Classical Heisenberg spins on the chain, with J₁, J₂, J₄ and J₆

The infinite chain has a site at every integer x, and R is the distance between two sites. Each site has a classical unit vector S in three dimensions, and H = Σ J Sᵢ·Sⱼ, counting each pair once, with couplings labelled by symmetry class.

class | R² | example | pairs per site
1 | 1 | 0 to 1 | 1
2 | 4 | 0 to 2 | 1
4 | 16 | −3 to 1 | 1
6 | 36 | −4 to 2 | 1

Bound the ground-state energy per site, E₀, for (J₁, J₂, J₄, J₆) = (5, 2, −1, 1), (−4, −1, 1, 1), (6, −3, 1, −1) and (5, −1, 1, 1).

Decimal bounds are rounded outwards (lower ones down, upper ones up). The field that saturates the spins is rounded up, and gaps come from the printed bounds.

The Luttinger–Tisza method relaxes |S| = 1 on every site to ⟨|S|²⟩ = 1 on average. The energy is then a quadratic form in Fourier modes, so E₀ ≥ min λ(k), where λ is Λ = ½ Σ J e^(ik·r), summed over the separations r. Here k·r = ux.
Λ = J₁ cos u + J₂ cos 2u + J₄ cos 4u + J₆ cos 6u

Symmetric points of the zone give:
k₁ = 0°: J₁ + J₂ + J₄ + J₆
k₂ = 180°: J₂ + J₄ + J₆ − J₁

For (5, 2, −1, 1), in terms of each class's mean C = ⟨Sᵢ·Sⱼ⟩, the energy per site is E = 5C₁ + 2C₂ − C₄ + C₆ ≥ −9. A squared sum of the spins a, b, c, … of a cluster is never negative, and averaging it over the cluster's symmetry images constrains these means. Brackets give the classes of its pairs. Elaborate squares can do better than simple ones, but are listed only where they match the best bound from λ.
On the straight row a at 0, b at 1, c at 2 [ab, bc in class 1; ac in 2], L₁ = ⟨|a + b + c|²⟩ = 3 + 4C₁ + 2C₂ ≥ 0.
On the straight row a at −2, b at 0, c at 2, d at 4 [ab, bc, cd in 2; ac, bd in 4; ad in 6], ⟨|b + c − a − d|²⟩ = 4 − 2C₂ − 4C₄ + 2C₆, so L₂ = 2 − C₂ − 2C₄ + C₆ ≥ 0. So E + 21/4 = (5/4)L₁ + (1/2)L₂ + (1/2)(1 + C₆) ≥ 0.
In floating point, λ = 7, −3 at the symmetric points. Along k = q, with t = cos q, λ = 32t⁶ − 56t⁴ + 30t² + 5t − 4, which is least at t = −0.0857. The least found is −4.2112, at k = 94.9°. A grid of N steps along each reciprocal period misses at most B(2π/N)²/8, where B sums bounds on Λ's second derivatives in those phases. With B = 65, the grids N = 8, 64, 8192 (refined only where needed, in interval arithmetic) have the least λ = −4, −4.2070, −4.21117, and so prove E₀ ≥ −9.1, −4.286, −4.2112.
Coplanar spins at azimuth k·r on the site at r, with k = 94.9°, all at polar angle 90° (as whenever none is given), have C = (−0.0854, −0.9854, 0.9421, −0.8712) and E ≤ −4.2111. So −4.2112 ≤ E₀ ≤ −4.2111. Relative to the size of the upper bound, the gaps were 114% (bonds), 25% (squares) and 0.0024% (Luttinger–Tisza, all from the grid and rounding). The lower bound used only ⟨|S|²⟩ = 1, so it holds for every mode. The uniform mode has eigenvalue 7, so at magnetization M, E ≥ −4.2112 + 11.2112M², and a field h ≥ 22.43, which adds −hM, saturates the spins.

For (−4, −1, 1, 1), E = −4C₁ − C₂ + C₄ + C₆ ≥ −7.
On the straight row −2, 0, 2 [ab, bc in 2; ac in 4], L₃ = ⟨|a − b + c|²⟩ = 3 − 4C₂ + 2C₄ ≥ 0.
On the sites of L₁, ⟨|2b − a − c|²⟩ = 6 − 8C₁ + 2C₂, so L₄ = 3 − 4C₁ + C₂ ≥ 0. So E + 11/2 = (1/2)L₃ + L₄ + (1 + C₆) ≥ 0.
Here λ = −3, 5 at the symmetric points. Along k = q, with t = cos q, λ = 32t⁶ − 40t⁴ + 8t² − 4t + 1, which is least at t = 0.8687. The least found is −5.4648, at k = 29.7°. With B = 60, the grids N = 8, 64, 8192 have the least λ = −3.8284, −5.44672, −5.4648, and so prove E₀ ≥ −8.5, −5.520, −5.4649.
Coplanar spins with k = 29.7° have C = (0.86863, 0.50904, −0.48175, −0.99951) and E ≤ −5.4648. So −5.4649 ≤ E₀ ≤ −5.4648. The gaps were 28% (bonds), 0.64% (squares) and 0.0018% (Luttinger–Tisza, all from the grid and rounding).

For (6, −3, 1, −1), E = 6C₁ − 3C₂ + C₄ − C₆ ≥ −11.
On the sites of L₁, ⟨|a + 2b + c|²⟩ = 6 + 8C₁ + 2C₂, so L₅ = 3 + 4C₁ + C₂ ≥ 0.
On the sites of L₃, ⟨|2b − a − c|²⟩ = 6 − 8C₂ + 2C₄, so L₆ = 3 − 4C₂ + C₄ ≥ 0. So E + 9 = L₅ + L₆ + 2(1 + C₁) + (1 − C₆) ≥ 0.
Here λ = 3, −9 at the symmetric points. The least found is −9, at k₂.
Collinear spins with k = 180° have C = (−1, 1, 1, 1) and E = −9. So E₀ = −9. The gaps were 22% (bonds) and 0 (squares).

For (5, −1, 1, 1), E = 5C₁ − C₂ + C₄ + C₆ ≥ −8.
On the straight row −4, 0, 2 [bc in 2; ab in 4; ac in 6], ⟨|a − b + 2c|²⟩ = 6 − 4C₂ − 2C₄ + 4C₆, so L₇ = 3 − 2C₂ − C₄ + 2C₆ ≥ 0. So E + 205/32 = (17/32)L₃ + (5/4)L₅ + (1/16)L₇ + (7/8)(1 + C₆) ≥ 0.
Here λ = 6, −4 at the symmetric points. Along k = q, with t = cos q, λ = 32t⁶ − 40t⁴ + 8t² + 5t + 1, which is least at t = −0.8736. The least found is −6.3360, at k = 150.9°. With B = 61, the grids N = 8, 64, 8192 have the least λ = −4.5355, −6.3286, −6.3360, and so prove E₀ ≥ −9.3, −6.403, −6.3361.
Coplanar spins with k = 150.9° have C = (−0.87377, 0.52696, −0.44464, −0.99556) and E ≤ −6.3360. So −6.3361 ≤ E₀ ≤ −6.3360. The gaps were 26% (bonds), 1.1% (squares) and 0.0016% (Luttinger–Tisza, all from the grid and rounding).